Frustrating spins 1/2 on a 10-site fragment of the face-centred cubic lattice

All 10 sites have spin s = 1/2. H = Σ J Sᵢ·Sⱼ over 17 bonds:
J = 1 on 1–3, 2–9, 3–4, 3–7, 3–8, 4–6, 4–9, 4–10, 5–8
J = x on 1–7, 1–8, 2–4, 3–5, 6–9, 6–10, 7–8, 9–10
As x rises from 0, bound the first point x* at which the ground state's total spin changes.

Bounds are rounded outwards (lower ones down, upper ones up), and the intercepts and slopes of the states' lines are rounded up.

Write H = A + xB. For x ≤ 0, Lieb–Mattis applies to the sublattices {1,2,4,7,8} and {3,5,6,9,10}, of spins 5×1/2 = 5/2 and 5×1/2 = 5/2, so S = 0. Let E be the lowest energy with S = 0, and F that of the other 5 sectors. Certified diagonalization (<0.1 s) gives, at x = 0:
S | multiplets | energy ≥ | slope ⟨B⟩ ≤
0 | 42 | −3.863 | 1.399
1 | 90 | −3.768 | 1.391
2 | 75 | −3.077 | 1.478
3 | 35 | −2.242 | 1.526
The 2 sectors left out have energy ≥ −0.606.

Split B into solvable pieces, with S(…) summing spins:
  0.5 S(1,7,8)² ≥ 0.5×(1/2)×(3/2) = 0.375; likewise S(6,9,10)²
  S₂·S₄ ≥ −(1/2)×(1/2 + 1) = −0.75; likewise S₃·S₅
Subtract the squares' s(s+1) terms, 3×0.75 = 2.25. So B ≥ 2×0.375 − 2×0.75 − 2.25 = −3. By Weyl, F ≥ −3.768 − 3x while E's state at x = 0 gives E ≤ −3.862 + 1.399x, so x* ≥ 0.094/4.399 ≥ 0.0213.

E and F are concave, so they lie above their chords and below their states' lines ⟨A⟩ + x⟨B⟩. The spin holds while one of E's lines is under F's chords, and has changed once one of F's lines is under E's chords.
x = 2: E ≥ −6.588 with line −1.224 − 2.681x, and F ≥ −6.513 (S = 1) with line −1.071 − 2.72x.
  −3.862 + 1.399x minus F's chord is −0.094 at 0 and 5.449 at 2, so x* ≥ 2×0.094/5.543 ≥ 0.033.
x = 1: E ≥ −4.165 with line −2.199 − 1.964x, and F ≥ −4.064 (S = 1) with line −2.107 − 1.955x.
  −3.862 + 1.399x minus F's chord is −0.094 at 0 and 1.601 at 1, so x* ≥ 1×0.094/1.695 ≥ 0.055.
x = 0.5: E ≥ −3.517 with line −3.351 − 0.33x, and F ≥ −3.425 (S = 1) with line −3.263 − 0.323x.
  −3.862 + 1.399x minus F's chord is −0.094 at 0 and 0.2625 at 0.5, so x* ≥ 0.5×0.094/0.3565 ≥ 0.13.
x = 0.2: E ≥ −3.624 with line −3.812 + 0.946x, and F ≥ −3.531 (S = 1) with line −3.716 + 0.934x.
  [0, 0.2] is safe: at worst, where two of E's lines meet at 0.05/0.453, −3.707 < −3.638.
  −3.812 + 0.946x minus F's chord is −0.0918 at 0.2 and 0.086 at 0.5, so x* ≥ 0.2 + 0.3×0.0918/0.1778 ≥ 0.35.
x = 0.4: E ≥ −3.5078 with line −3.5694 + 0.1543x, and F ≥ −3.4164 (S = 1) with line −3.4767 + 0.1509x.
  [0.2, 0.4] is safe: at worst, where two of E's lines meet at 0.2426/0.7917, −3.522 < −3.471.
  [0.4, 0.5] is safe: at worst, where two of E's lines meet at 0.2184/0.4843, −3.499 < −3.421.
  −3.351 − 0.33x minus F's chord is −0.091 at 0.5 and 0.383 at 1, so x* ≥ 0.5 + 0.5×0.091/0.474 ≥ 0.59.
x = 0.8: E ≥ −3.8114 with line −2.5906 − 1.5258x, and F ≥ −3.7138 (S = 1) with line −2.5124 − 1.5016x.
  [0.5, 0.8] is safe: at worst, where two of E's lines meet at 0.7604/1.1958, −3.560 < −3.556.
  [0.8, 1] is safe: at worst, where two of E's lines meet at 0.3916/0.4382, −3.954 < −3.878.
  −2.199 − 1.964x minus F's chord is −0.099 at 1 and 0.386 at 2, so x* ≥ 1 + 1×0.099/0.485 ≥ 1.20.
x = 1.5: E ≥ −5.2936 with line −1.5912 − 2.4682x, and F ≥ −5.2001 (S = 1) with line −1.4481 − 2.5012x.
  [1, 1.5] is safe: at worst, where two of E's lines meet at 0.6078/0.5042, −4.566 < −4.531.
  [1.5, 2] is safe: at worst, where two of E's lines meet at 0.3672/0.2128, −5.850 < −5.793.

So S = 0 for every x up to 2, and x* is larger, if it exists. Classical spins start to cant near 0.250. Further diagonalization finds a ground state with S = 0 at x = 3, 5 and 10.